28 strictly correlated electrons in a dome-shaped cloud

In continuous three-dimensional space, 28 electrons have a density ρ ∝ √(1 − r²/4) for r < 2. Pairs at distance d repel with w = 1/d. V is the least mean repulsion of any plan, a joint distribution of the 28 positions with density ρ.

Bounds on V are rounded outwards (lower ones down, upper ones up), and percentages come from the printed numbers unless stated otherwise.

A first bound uses only ∫r²ρ = 28·2 = 56. As Σ_{i<j} d² = 28Σ|r_i|² − |Σr_i|², the mean d² of the 378 pairs is at most (2/27)·56 ≈ 4.15, and since w is falling and convex in d², V is at least 378 times w at that d²: V ≥ 185.

Upper bounds. The mean number N(r) within r is 1, 2, … at r = 0.557, 0.705, 0.810, 0.895, 0.968, 1.03, 1.09, 1.15, 1.20, 1.24, 1.29, 1.33, 1.37, 1.41, 1.45, 1.49, 1.53, 1.57, 1.60, 1.64, 1.68, 1.71, 1.75, 1.79, 1.83, 1.87, 1.92. Cut ρ into 2800 thin shells of equal weight, deal them into 100 equally likely configurations, optimize each one's angles and rotate it at random. Placing electrons at N(r) = t, 1 + t, 2 + t, … for 0 < t < 1 gives V ≤ 220.946, the zigzag t, 2 − t, 2 + t, 4 − t, 4 + t, … gives 220.910, and annealing the deal gives 220.830 (20 s).

Lower bounds. Suppose w ≥ g = u(r) + u(r′) + Σ_{l≤L} K_l(r, r′) P_l(cos θ) at all radii and mutual angles θ, where each kernel K_l is positive semidefinite. Summed over all pairs and self-pairs, its term is a sum of squared multipole moments, which average at least those of ρ (zero for l > 0). So V ≥ 27∫ρu + ½∬ρρK₀ − ½Σ∫ρK_l(r, r). A semidefinite program finds g in 22 radial splines, and interval arithmetic checks it everywhere, lowering it slightly where needed. Gaps to the best plan are relative to its repulsion:
L | unknowns | V ≥ | gap | time | g at r = r′ = 1.4
0 | 253 | 146.184 | 34% | 5 s | 0.357
1 | 506 | 196.849 | 11% | 7 s | 0.505 + 0.241 cos θ
2 | 759 | 209.631 | 5.1% | 8 s | 0.553 + 0.311 cos θ + 0.115 P₂
3 | 1012 | 216.678 | 1.9% | 9 s | 0.587 + 0.375 cos θ + 0.193 P₂ + 0.082 P₃
4 | 1265 | 219.147 | 0.76% | 12 s | 0.606 + 0.416 cos θ + 0.253 P₂ + 0.133 P₃ + 0.047 P₄
6 | 1771 | 220.627 | 0.092% | 18 s | 0.626 + 0.459 cos θ + 0.312 P₂ + 0.194 P₃ + 0.105 P₄ + 0.046 P₅ + 0.013 P₆
8 | 2277 | 220.664 | 0.075% | 29 s | 0.629 + 0.466 cos θ + 0.323 P₂ + 0.205 P₃ + 0.116 P₄ + 0.056 P₅ + 0.020 P₆ + 0.004 P₇
Terms of g under 0.0005 in size are left out.

So 220.664 ≤ V ≤ 220.830. What follows is uncertified. In the best plan, multipole fluctuations account for 3% of the unrounded gap (l = 2), 2% (l = 3), 5% (l = 4), 4% (l = 5), 2% (l = 6) and 4% (l = 7). The rest is any other l, w − g on the plan's pairs, and discretization.

The bound's derivative approximates the Kantorovich potential v = δV/δρ; a trap −v would balance the repulsion. The last three columns are averages over the best plan, for an electron at r and for the count within r:
r | N(r) | ρ | v − v(1.9) | r² × outward force | distance to nearest neighbour | count's variance
0.32 | 0.19 | 1.4 | 7.87 | 0.18 | 0.93 | 0.2
0.47 | 0.61 | 1.4 | 7.53 | 0.58 | 0.95 | 0.2
0.86 | 3.56 | 1.3 | 6.10 | 3.43 | 0.96 | 0.9
1.1 | 7.15 | 1.2 | 4.86 | 6.88 | 1.0 | 1.3
1.2 | 9.07 | 1.1 | 4.28 | 8.69 | 1.0 | 2.7
1.4 | 13.64 | 1.0 | 3.04 | 12.35 | 1.0 | 0.7
1.5 | 16.22 | 0.94 | 2.41 | 14.17 | 1.0 | 1.2
1.6 | 18.93 | 0.85 | 1.78 | 15.96 | 1.0 | 1.1
1.7 | 21.66 | 0.75 | 1.17 | 17.49 | 1.1 | 0.8
1.8 | 24.30 | 0.62 | 0.578 | 18.79 | 1.1 | 2.3
1.9 | 26.60 | 0.44 | 0 | 19.95 | 1.1 | 0.8

How closely the rounded series for g follow w at r = r′ = 1.4 (rounded and not yet lowered, they can slightly exceed it):
θ | w | L = 1 | L = 2 | L = 4 | L = 8
15° | 2.736 | 0.738 | 0.957 | 1.375 | 1.654
30° | 1.380 | 0.714 | 0.894 | 1.169 | 1.282
45° | 0.933 | 0.675 | 0.802 | 0.921 | 0.932
60° | 0.714 | 0.626 | 0.694 | 0.711 | 0.711
75° | 0.587 | 0.567 | 0.588 | 0.573 | 0.585
90° | 0.505 | 0.505 | 0.496 | 0.497 | 0.505
105° | 0.450 | 0.443 | 0.427 | 0.450 | 0.449
120° | 0.412 | 0.385 | 0.383 | 0.411 | 0.412
150° | 0.370 | 0.296 | 0.356 | 0.362 | 0.370
180° | 0.357 | 0.264 | 0.357 | 0.357 | 0.357

Each program's dual is a relaxed pair distribution. In any plan 28 + 2⟨Σ_{i<j} P_l(cos θ)⟩ is a mean square, but these distributions need to keep it nonnegative only for l ≤ L:
l | L = 1 | L = 2 | L = 4 | L = 8 | plan
1 | 0.2 | 0.03 | 0.1 | 0.1 | 0.1
2 | −346 | 1.2 | 0.2 | 0.2 | 0.4
3 | 68 | −361 | 2.7 | 0.6 | 0.8
4 | 302 | 271 | 5 | 8 | 9
5 | −21 | 25 | −195 | 6 | 3
6 | −193 | 263 | 204 | 1.8 | 2.9